Seven quantum particles joined as a network of 9 bonds: bounds from springs

Seven distinguishable particles of mass 1 move in the three-dimensional continuum at zero total momentum. They are bonded along 12, 13, 17, 24, 26, 34, 36, 46, 57, and H = Σpᵢ²/2mᵢ + Σ_bonds v(r), with ħ = 1. Bound the ground-state energy E for v = −1/r and v = r.

Bounds are rounded outwards (lower ones down, upper ones up), and the constants in their formulas in the safe direction; error margins can move even an exact value by one in its last digit. Percentages come from the printed numbers.

If the kinetic energy is at least Σap², with each p conjugate to its bond, then E is at least the sum of the lowest levels e(a) of ap² + v. The naive split divides each particle's 1/2m equally among its bonds. Any springs kr²/2 on the bonds give a split that wastes nothing: if their ground state has ⟨r²⟩ = (3/2)D on a bond, then a = kD²/2 and p = Σₗ⟨rₗ·r⟩pₗ/⟨r²⟩ (optimized Hall–Post). In the tables D, a and e are rounded down in turn, and sums count each bond of a row. For k = 1 the normal modes' z = ω² solve (z − 2)(z − 3)(z − 4)(z³ − 9z² + 21z − 7) = 0, and are 0.398, 2, 3, 3.34, 4, 5.26, so Σω = ΣD ≈ 9.90.
bonds | naive a | D | a
12, 13 | 1/6 + 1/6 = 1/3 | 1.089224 | 0.593204
17 | 1/6 + 1/4 = 5/12 | 1.253759 | 0.785955
24, 26, 34, 36 | 1/6 + 1/6 = 1/3 | 1.027872 | 0.528260
46 | 1/6 + 1/6 = 1/3 | 0.999999 | 0.499999
57 | 1/2 + 1/4 = 3/4 | 1.355087 | 0.918130

For v = −1/r, scaling gives e(a) = −0.25/a. The best springs obey k ∝ 1/D^(3/2), solved by iteration (0.07 s) and rounded.
bond | naive e | e at k = 1 | tuned k | D | a | e
12 (×2) | −0.7500 | −0.4215 | 0.72 | 1.2732 | 0.5835 | −0.4285
17 | −0.6000 | −0.3181 | 0.33 | 2.1377 | 0.7540 | −0.3316
24 (×4) | −0.7500 | −0.4733 | 0.92 | 1.0796 | 0.5361 | −0.4664
46 | −0.7500 | −0.5001 | 1 | 1.0206 | 0.5208 | −0.4801
57 | −0.3334 | −0.2723 | 0.2 | 2.9808 | 0.8885 | −0.2814
Summing over bonds gives E ≥ −6.1834 (naive), −3.8267 (k = 1) and −3.8157 (tuned k). Parabolas α + 0.0773 kr²/2 that touch v lie above it, so envelope theory gives Σα + (3/2)Σω ≤ −5.0854 + 12.1933 × √0.0773, and E ≤ −1.6953. A Gaussian with variances sD has ⟨H⟩ ≤ 3.0484/s − 6.2834/√s, so E ≤ −3.2378 at s = 0.941. Write it as exp(−ρ²/4s). Any function of this hyperradius ρ sees at most −0.67743∇² − 25.529/ρ in 18 dimensions, the operator that reproduces those terms, so E ≤ −3.3289.
Thus −3.8157 ≤ E ≤ −3.3289. Relative to the best upper bound, the three splits fall short by 86%, 15% and 15%, and the envelope misses by 49%. Tuning the springs closes 2% of the gap left at k = 1.

For v = r, scaling gives e(a) ≥ 2.3381 a^(1/3). The best springs obey k ∝ 1/√D, solved by iteration (0.06 s) and rounded.
bond | naive e | e at k = 1 | tuned k | D | a | e
12 (×2) | 1.621 | 1.96455 | 0.95 | 1.116714 | 0.592348 | 1.96361
17 | 1.746 | 2.15772 | 0.86 | 1.348035 | 0.781395 | 2.15354
24 (×4) | 1.621 | 1.89007 | 0.98 | 1.038795 | 0.528756 | 1.89066
46 | 1.621 | 1.85574 | 1 | 1.005037 | 0.505049 | 1.86197
57 | 2.124 | 2.27246 | 0.82 | 1.494239 | 0.915427 | 2.27023
Summing over bonds gives E ≥ 15.217 (naive), 17.77530 (k = 1) and 17.77560 (tuned k). Parabolas α + 0.762 kr²/2 that touch v lie above it, so envelope theory gives Σα + (3/2)Σω ≤ 6.280 + 14.376 × √0.762, and E ≤ 18.830. A Gaussian with variances sD has ⟨H⟩ ≤ 3.5938/s + 15.282 √s, so E ≤ 17.827 at s = 0.605. Functions of its hyperradius see at most −0.79863∇² + 3.6524 ρ in 18 dimensions, so E ≤ 17.816.
Thus 17.77560 ≤ E ≤ 17.816. Relative to the best upper bound, the three splits fall short by 15%, 0.23% and 0.23%, and the envelope misses by 5.7%. Tuning the springs closes under 1% of the gap left at k = 1.